Ten bosons in a tilted double well with repulsion: bounds from sums of squares

Ten bosons share two modes, with hopping 0.6, energy offset 5 and on-site interaction U = 1. S_z is half the population difference, and a constant is dropped. On the 11 states of S = 5, with [S_x, S_y] = iS_z,
H = S_z² − 1.2 S_x + 5 S_z.
Bound the lowest eigenvalue E.

Bounds are rounded outwards (lower ones down, upper ones up). Gaps and percentages come from the printed numbers, unless stated otherwise.

A coherent state along the unit vector n has ⟨S_x²⟩ = 22.5 n_x² + 2.5, so ⟨H⟩ = 22.5 n_z² − 6 n_x + 25 n_z + 2.5. At n = (√0.7696, 0, −0.48), E ≤ −9.579. At the unrounded minimum the curvatures of ⟨H⟩/S are 1.3697 and 8.2773, so harmonic fluctuations would lower its −9.5797 by (√8.2773 − √1.3697)²/4, to −10.3079 (uncertified). With m the projection on the unrounded best n, the states m = 4 and 3 lie 4.82 and 9.34 above m = 5, and |⟨5|H|3⟩| ≈ 2.57. Mixing m ≥ 3 gives E ≤ −10.2800, m ≥ 1 gives E ≤ −10.3960 and m ≥ −3 gives E ≤ −10.4435.

Berezin–Lieb. H is an integral over coherent-state projectors, which resolve the identity, of a function found by S_x → 6 n_x and S_x² → 6·6.5 n_x² − 3. So E is at least that function's minimum on the sphere. The function is 39 n_z² − 7.2 n_x + 30 n_z − 3. Adding 3.9 (n² − 1) and completing squares, E ≥ −3 − 3.9 − 3.6²/3.9 − 15²/42.9 ≥ −15.468.

Real squares. Adding 0.12 times the Casimir S_x² + S_y² + S_z² = 30 gives H + 3.6 = 0.12 S_x² + 0.12 S_y² + 1.12 S_z² − 1.2 S_x + 5 S_z. Completing each square, E ≥ −3.6 − 0.6²/0.12 − 2.5²/1.12 ≥ −12.181. Equality would need the sharp values S_x = 5, S_y = 0 and S_z ≈ −2.23, against ΔS_y ΔS_z ≥ |⟨S_x⟩|/2 = 2.5.

Complex squares are positive too, and bring in the commutators:
A = 0.103 S_x − 0.02 iS_y − 0.435, A†A = 0.010609 S_x² + 0.0004 S_y² − 0.08961 S_x + 0.00206 S_z + 0.189225,
B = 1.103 S_z − 0.33 iS_y + 2.49, B†B = 0.1089 S_y² + 1.216609 S_z² − 0.36399 S_x + 5.49294 S_z + 6.2001.
With 0.103 times the Casimir,
H + 3.09 = 0.103 S_x² + 0.103 S_y² + 1.103 S_z² − 1.2 S_x + 5 S_z = A†A/0.103 + B†B/1.103 + r S_y² − 0.435²/0.103 − 2.49²/1.103,
where r = 0.103 − 0.02²/0.103 − 0.33²/1.103 ≈ 0.00039 > 0. So E ≥ −3.09 − 0.435²/0.103 − 2.49²/1.103 ≥ −10.549.

Diagonalization gives E ≤ −10.443630, which is about 0.864 below the best coherent state's −9.5797. Gaps are shares of that 0.864. The ground state's unrounded moments give ⟨A†A/0.103⟩ ≈ 0.075, ⟨B†B/1.103⟩ ≈ 0.027 and ⟨r S_y²⟩ ≈ 0.0023. The harmonic estimate is too high by 16%. The best sums of squares of polynomials of degree d in the spin give these bounds, beside the (uncertified) moments of their dual solutions. Each row has its own certificate, which isn't printed, so d = 1 can beat the rounded squares above.
d | operators | E ≥ | gap | ⟨S_x²⟩ | ⟨S_y²⟩ | ⟨S_z²⟩ | ⟨S_x⟩ | ⟨S_z⟩ | time
1 | 4 | −10.544372 | 12% | 17.43 | 6.85 | 5.72 | 4.15 | −2.26 | 30 ms
2 | 9 | −10.444466 | 0.097% | 18.26 | 5.90 | 5.84 | 4.16 | −2.26 | 60 ms
3 | 16 | −10.443657 | 0.0031% | 18.26 | 5.90 | 5.85 | 4.16 | −2.26 | 0.2 s
exact | – | −10.443631 | – | 18.26 | 5.90 | 5.85 | 4.16 | −2.26 | –

For other spins, with the linear terms multiplied by S/5, the energy, that scale and each method's gap are below. The row S = 5 uses the figures above, and the others unrounded ones.
S | E ≤ | scale | Berezin–Lieb | real squares | d = 1 | d = 2
5/2 | −2.335 | 0.406 | 686% | 210% | 24% | 1.7%
5 | −10.443 | 0.864 | 582% | 201% | 12% | 0.097%
10 | −43.983 | 1.78 | 535% | 198% | 5.8% | ≤0.01%
20 | −180.353 | 3.60 | 512% | 196% | 2.9% | ≤0.01%